A particle in a polyiamond of 33 triangles

·· ·· ▲A ▼B ▲C ·· ▲D ·· ·· ·· ··
·· ▲E ▼F ▲G ▼H ▲I ▼J ▲K ·· ·· ··
▲L ▼M ▲N ▼O ▲P ▼Q ▲R ▼S ▲T ▼U ▲V
·· ·· ▼W ▲X ▼Y ▲Z ▼a ▲b ▼c ·· ··
·· ·· ·· ·· ·· ▼d ▲e ▼f ▲g ·· ··

These equilateral triangles of side 1 are joined along their common edges. Bound the lowest eigenvalue λ₁ of the continuum −∇² with hard walls. How fast do the bounds converge?

Bounds are rounded outwards (lower ones down, upper ones up), and the tabulated levels μ are rounded down. Gaps and errors come from the printed numbers.

The area is 33√3/4, so Faber–Krahn gives λ₁ ≥ 1.271. Along the three lattice directions, chord lengths ℓ are at most (6, 5, 4) in P and Q; (5, 4, 4) in I and Y; (6, 5, 3) in O and R. Each chord costs at least π²/ℓ², |∇ψ|² is 2/3 of the three squared derivatives' sum, and no triangle, listed or not, has a smaller Σ1/ℓ² than the first, so λ₁ ≥ (2π²/3)(1/36 + 1/25 + 1/16) ≥ 0.8571.

Crouzeix–Raviart functions are linear on each triangle and match only at edge midpoints. Their lowest level μ obeys μu = 16u − 4s, where s sums u over the other edges of an edge's two triangles. By Collatz–Wielandt, the largest s/u for any positive u on the 40 inner edges bounds μ from below:

edge | u | s | s/u ≤
AB | 12 | 27 + 15 = 42 | 3.500
AF | 27 | 12 + 30 + 55 = 97 | 3.593
BC | 15 | 12 + 42 = 54 | 3.600
CH | 42 | 15 + 67 + 71 = 153 | 3.643
DJ | 27 | 61 + 36 = 97 | 3.593
EF | 30 | 27 + 25 + 55 = 107 | 3.567
EM | 25 | 30 + 18 + 40 = 88 | 3.520
FG | 55 | 27 + 30 + 67 + 76 = 200 | 3.637
GH | 67 | 42 + 55 + 76 + 71 = 244 | 3.642
GO | 76 | 55 + 67 + 66 + 88 = 276 | 3.632
HI | 71 | 42 + 67 + 61 + 88 = 258 | 3.634
IJ | 61 | 27 + 71 + 88 + 36 = 222 | 3.640
IQ | 88 | 71 + 61 + 96 + 92 = 320 | 3.637
JK | 36 | 27 + 61 + 42 = 130 | 3.612
KS | 42 | 36 + 71 + 45 = 152 | 3.620
LM | 18 | 25 + 40 = 65 | 3.612
MN | 40 | 25 + 18 + 66 + 36 = 145 | 3.625
NO | 66 | 76 + 40 + 36 + 88 = 240 | 3.637
NW | 36 | 40 + 66 + 23 = 129 | 3.584
OP | 88 | 76 + 66 + 96 + 82 = 320 | 3.637
PQ | 96 | 88 + 88 + 82 + 92 = 350 | 3.646
PY | 82 | 88 + 96 + 47 + 66 = 297 | 3.622
QR | 92 | 88 + 96 + 71 + 80 = 335 | 3.642
RS | 71 | 42 + 92 + 80 + 45 = 259 | 3.648
Ra | 80 | 92 + 71 + 68 + 60 = 291 | 3.638
ST | 45 | 42 + 71 + 22 + 28 = 163 | 3.623
TU | 22 | 45 + 28 + 7 = 80 | 3.637
Tc | 28 | 45 + 22 + 34 = 101 | 3.608
UV | 7 | 22 | 3.143
WX | 23 | 36 + 47 = 83 | 3.609
XY | 47 | 82 + 23 + 66 = 171 | 3.639
YZ | 66 | 82 + 47 + 68 + 42 = 239 | 3.622
Za | 68 | 80 + 66 + 42 + 60 = 248 | 3.648
Zd | 42 | 66 + 68 + 17 = 151 | 3.596
ab | 60 | 80 + 68 + 34 + 36 = 218 | 3.634
bc | 34 | 28 + 60 + 36 = 124 | 3.648
bf | 36 | 60 + 34 + 19 + 16 = 129 | 3.584
de | 17 | 42 + 19 = 61 | 3.589
ef | 19 | 36 + 17 + 16 = 69 | 3.632
fg | 16 | 36 + 19 = 55 | 3.438

So μ ≥ 16 − 4×259/71 = 100/71, from RS. Liu's bound 1/λ₁ ≤ 1/μ + (0.1893h)² allows for what such functions miss on triangles of side h. With h = 1 it gives λ₁ ≥ 1.340. From above, take a continuous piecewise linear ψ with these values on the lattice with h = 1/2, where dots lie on the wall:

             ·   ·   ·       ·
           ·   3   3   ·   ·   ·
         ·   5   8   7   ·   3   ·
       ·   6  11  14  12  10   6   ·
     ·   5  11  16  18  17  14   8   ·   ·   ·
   ·   2   7  14  18  20  19  14   8   2   0   ·
 ·   ·   ·   7  13  17  18  16  11   5   ·   ·   ·
           ·   5   9  12  14  12   6   ·
             ·   ·   ·   7   9   6   ·
                       ·   4   4   2   ·
                         ·   ·   ·   ·   ·

With Σψ² = 5732 and Σψψ′ = 15365 over neighbouring pairs, λ₁ ≤ 32(17196 − 15365)/(17196 + 15365) ≤ 1.800. On finer meshes, the same two methods give:

h | edges | μ | lower | upper | gap/upper | time
1/2 | 179 | 1.59648 | 1.5739 | 1.7894 | 12% | 10 ms
1/4 | 754 | 1.64494 | 1.63890 | 1.71296 | 4.3% | 20 ms
1/8 | 3092 | 1.6633477 | 1.66180 | 1.68840 | 1.6% | 50 ms
1/16 | 12520 | 1.670369 | 1.669978 | 1.679927 | 0.59% | 0.6 s (also bounding λ₂ to λ₅)

Given λ₂ ≥ 3.23 from the last mesh, Lehmann–Goerisch with 2765 quartic functions narrows this to 1.674889 ≤ λ₁ ≤ 1.674932.

Against λ₁ ≈ 1.674911, halving h divides the lower bound's error by 2.81, 2.75 and 2.66 in turn, and the upper bound's by 3.01, 2.82 and 2.69. The widest corner is 300°, where ψ grows as r^(3/5), so the factor should tend to 2^(6/5) = 2.30 rather than 4.